Ground state of 12 particles with the Yukawa repulsion exp(−2r)/r in a 3D quartic trap

12 identical classical particles move in 3 dimensions, each with the energy U = ρ⁴/4 at distance ρ from the centre. Each of the 66 pairs adds v = exp(−2r)/r, with r the straight-line distance. Enclose the lowest energy E₀ over all configurations.

Bounds are rounded outwards (lower ones down, upper ones up). Gaps come from the printed bounds.

The tangent in r² at r = 1.42 gives v ≥ 0.12014 − 0.039178r² (rounded outwards). As Σ_pairs r² ≤ 12 Σρ², each particle is left with U − 0.470136ρ² ≥ −0.22103, and E₀ ≥ 5.27.

The best of 600 numerical descents (point group Ih), with its particles grouped by ρ, and with distances and energies from the unrounded positions:
particles | ρ | nearest r | ΣU | Σv within
12 | 1.02 | 1.072 | 3.242200 | 3.867123
The total, verified and rounded up, gives E₀ ≤ 7.10933.

Let K(x, x′) = Σ_m K_m(ρ, ρ′) P_m(cos γ), with Legendre polynomials of the angle γ at the centre. If each K_m is a positive semidefinite form in a few functions of ρ, then Σ_ij K, with i = j included, is a sum of squares. Subtracting it and sharing the one-body terms among the pairs gives E₀ ≥ 66 min [v − 2K(x, x′) + W(x) + W(x′)] with W = [U − K(x, x)]/11. With functions adapted to the trial configuration above, a semidefinite program picks K at sampled positions, and the minimum is then bounded rigorously on small cells, and far out by the growth of U. Its dual, the relaxed optimum, is a pair distribution that no configuration need have. The table gives its (uncertified) particle count and mean ρ. Gaps are relative to 12a|v′(a)| = 4.14, with a = 1.07 the median nearest distance.
functions for m = 0, 1, … | relaxed optimum | lower bound | gap | seconds
3 1 1 | 12 at 0.97 | 6.119 | 24% | 4.1
4 2 1 1 | 12 at 1 | 6.935 | 4.2% | 5.8
4 2 2 1 1 1 | 12 at 1.02 | 7.10510 | 0.10% | 7.1
5 3 3 2 2 1 1 1 | 12 at 1.02 | 7.10841 | 0.022% | 9.4

A harmonic costs nothing on a thin shell where its own sum vanishes. On the trial's largest row, the unrounded angles give Σ_ij P_m(cos γ) = 0, 0, 0, 0, 0, 63.36, 0 for m = 1 to 7. Most of the best kernel's gap of 0.00092 is lost in passing from sampled positions to whole cells.

In all, 7.10841 ≤ E₀ ≤ 7.10933, a gap of 0.022% against the tangent's 44%.